Weighted clusters for the SU(3) Heisenberg model on the pendant-spin sodalite net, J = (1, 1)

SU(3) spins, each with three colours, sit on the infinite sodalite net with one extra site hanging from every site. Its 3D cell has twelve sites (A1 to A6, B1 to B6), and A4(0,0,−1) is A4 shifted by (0,0,−1) cells. Each cell's 18 bonds form two symmetry classes:
class 1, J₁ = 1: A1–A2, A1–A3, A1–A4(0,0,−1), A1–A6(0,1,0), A2–A3(−1,0,0), A2–A4, A2–A5(0,1,0), A3–A5(0,0,−1), A3–A6, A4–A5, A4–A6(−1,0,0), A5–A6 (making a connected net)
class 2, J₂ = 1: A1–B1, A2–B2, A3–B4, A4–B3, A5–B5, A6–B6 (to the pendant sites, making dimers)
H = Σ J Pᵢⱼ counts each bond once. Pᵢⱼ swaps two sites' colours. Bound the ground-state energy per site, e.

Bounds are rounded outwards (lower ones down, upper ones up), and a tiny safety margin can shift even round values. Unless stated otherwise, gaps and percentages come from the printed numbers.

Let p₁, p₂ be the means of ⟨P⟩ over each class. Then e = p₁ + 0.5 p₂. The contents of Young diagrams with at most three rows show p₂ ≥ −1 on a bond and 4p₁ + p₂ ≥ −2 on a five-arm star (A1, A2, A3, B1, A4(0,0,−1), A6(0,1,0)). Multiplying by 0.25 and 0.25 and summing gives e ≥ −0.7500.

Any state bounds e from above. These repeat a unit along the given cell vectors, perhaps with commuting or disjoint gates on top, so that interval arithmetic can evaluate them on the infinite lattice.
optimized unit | repeated by | e ≤
twelve unentangled spins | (1,0,0) (0,1,0) (0,0,1) | 10⁻⁶
three 8-site clusters | (1,1,0) (1,0,1) (0,1,1) | −0.4693
three 8-site clusters joined by six 3-site gates | (1,1,0) (1,0,1) (0,1,1) | −0.5066

For Anderson's cluster bound, spread one cell's total couplings, 12 for p₁ and 6 for p₂, over the matching terms in a cluster, to make an operator W. Averaged over its symmetry copies, ⟨W⟩ = 12e in the ground state, so e ≥ λ/12 for its lowest eigenvalue λ. The weights can be tuned, and other terms added with weights that cancel over equivalent places, since neither changes that average. These are five of 28 clusters tried with tuned weights, each the best trade-off of bound and simplicity in its size range, except IV, picked as a weaker contrast:
I, A1 with four of its five neighbours: A1, A2, A3, A4(0,0,−1), B1
II, A1 with its five neighbours: A1, B1, A2, A3, A4(0,0,−1), A6(0,1,0)
III, A1 with its five neighbours and two further sites: A1, A2, A6(0,1,0), A3, A4(0,0,−1), B1, A5(0,0,−1), B2
IV, a class-1 square with four of its twelve neighbours: A1, A2, A5(0,1,0), A6(0,1,0), B1, B2, B5(0,1,0), B6(0,1,0)
V, a class-1 square with seven of its twelve neighbours: A1, A2, A5(0,1,0), A6(0,1,0), B2, B1, B5(0,1,0), A3, A4(0,1,0), A4(0,0,−1), A3(0,1,1)

The table has certified lower bounds on e, with the number of free weights in brackets. The gap is from a row's best bound to the best trial state's energy, relative to 1.0066, that state's depth below the infinite-temperature energy 0.5.
cluster | sites | bonds by class | equal weights | tuned weights | added pair terms | added three-site terms | gap | seconds
I | 5 | 3+1 | −0.8334 | −0.8334 (1) | −0.8334 (2) | −0.8334 (3) | 32% | 0.1
II | 6 | 4+1 | −0.7501 | none free | none free | none free | 24% | <0.1
III | 8 | 6+2 | −0.8956 | −0.7193 (4) | −0.6637 (12) | −0.6566 (29) | 15% | 0.9
IV | 8 | 4+4 | −0.8160 | none free | none free | none free | 31% | <0.1
V | 11 | 8+3 | −0.7140 | −0.6945 (3) | −0.6516 (10) | not run | 14% | 10
On V, tuned weights close 9.4% of the gap from −0.7140 and added pair terms 21%. The 6 sites of II beat the 8 of IV by 0.0659.

Number the sites of V from 1 to 11. Each row's terms share its weight evenly.
for | terms | equal weight | mean in a ground state of that W | tuned weight
p₁ | 1–2, 2–3 | 3 | −0.053 | 4.7
p₁ | 1–4, 3–4 | 3 | −0.208 | 2.7
p₁ | 1–8, 1–10, 3–9, 3–11 | 6 | −0.357 | 4.6
p₂ | 1–6, 3–7 | 4 | −0.940 | 3.7
p₂ | 2–5 | 2 | −0.939 | 2.3
Equal weights let p₁ be −0.357 on 1–8 but −0.053 on the equivalent 1–2. Tuning gives these two terms the weights 1.2 and 2.4, and both means become −0.257 in a mixture of the tuned W's lowest states. For the Young diagrams [6,3,2], [5,4,2], [7,2,2], [5,3,3], [4,4,3], W's lowest levels are −8.3338, −8.2770, −8.0176, −8.0126, −7.9222, and no other sector goes below the least of them. With these rounded weights, interval Cholesky factorization proves W ≥ −8.3338, so e ≥ −0.6945.

That optimum still tells apart operators that the lattice makes equivalent. Added terms equalize the sets (a), (b) and (c) in turn, each the best of up to four tried, using six of the seven further free weights.
set | added terms | mean just before its turn | weight
(a) | P on 1–5, 3–5 | 0.199 | 1.36
(a) | P on 2–6, 2–7 | 0.314 | −0.24
(a) | P on 4–6, 4–7 | −0.259 | −0.45
(a) | P on 6–8, 6–10, 7–9, 7–11 | −0.310 | −0.67
(b) | P on 1–3 | 0.537 | −0.41
(b) | P on 2–4 | 0.684 | 0.32
(b) | P on 8–10, 9–11 | 1.000 | 0.09
(c) | P on 1–7, 3–6 | 0.299 | −0.24
(c) | P on 4–5 | 0.488 | 0.24
The five earlier weights are now 3.32, 3.14, 5.54, 5.56, 0.44. With this rounding, W ≥ −7.8284, so e ≥ −0.6524, a gain of 0.0421. With unrounded weights, the three steps bring 87%, 7% and 6% of the gain. The table's −0.6516 comes from a separate certificate, with all ten free weights tuned to seven decimals.

The best lower bound is the table's entry for V with added pair terms, whose certificate isn't printed. So −0.6516 ≤ e ≤ −0.5066, which is 0.5066 to 0.6516 below the unentangled state's 0.
uncertified mean | optimum of cluster V | best trial state | difference × coefficient in e
p₁ | −0.2671 | −0.0997 | 0.1674
p₂ | −0.7689 | −0.8138 | −0.0225
The last column adds up to 0.1449, which differs from cluster V's gap of 0.1450 owing to rounding.

Retuning cluster III, without added terms, at other values of J₂ gives these bounds, beside its uncertified means:
J₂ | e ≥ | p₁ | p₂
0.25 | −0.4859 | −0.48 | −0.01
0.5 | −0.5001 | −0.39 | −0.42
0.75 | −0.6081 | −0.28 | −0.88
1.25 | −0.8324 | −0.26 | −0.91
1.5 | −0.9468 | −0.26 | −0.92
2 | −1.1787 | −0.24 | −0.93
Used as a trial state at another J₂, the original ground state has energy e + (0.5 p₂)(J₂ − 1), which can't be below that row's bound. Since e ≤ −0.5066, J₂ = 0.25 gives p₂ ≤ (−0.4859 + 0.5066)/(−0.375) ≤ −0.055.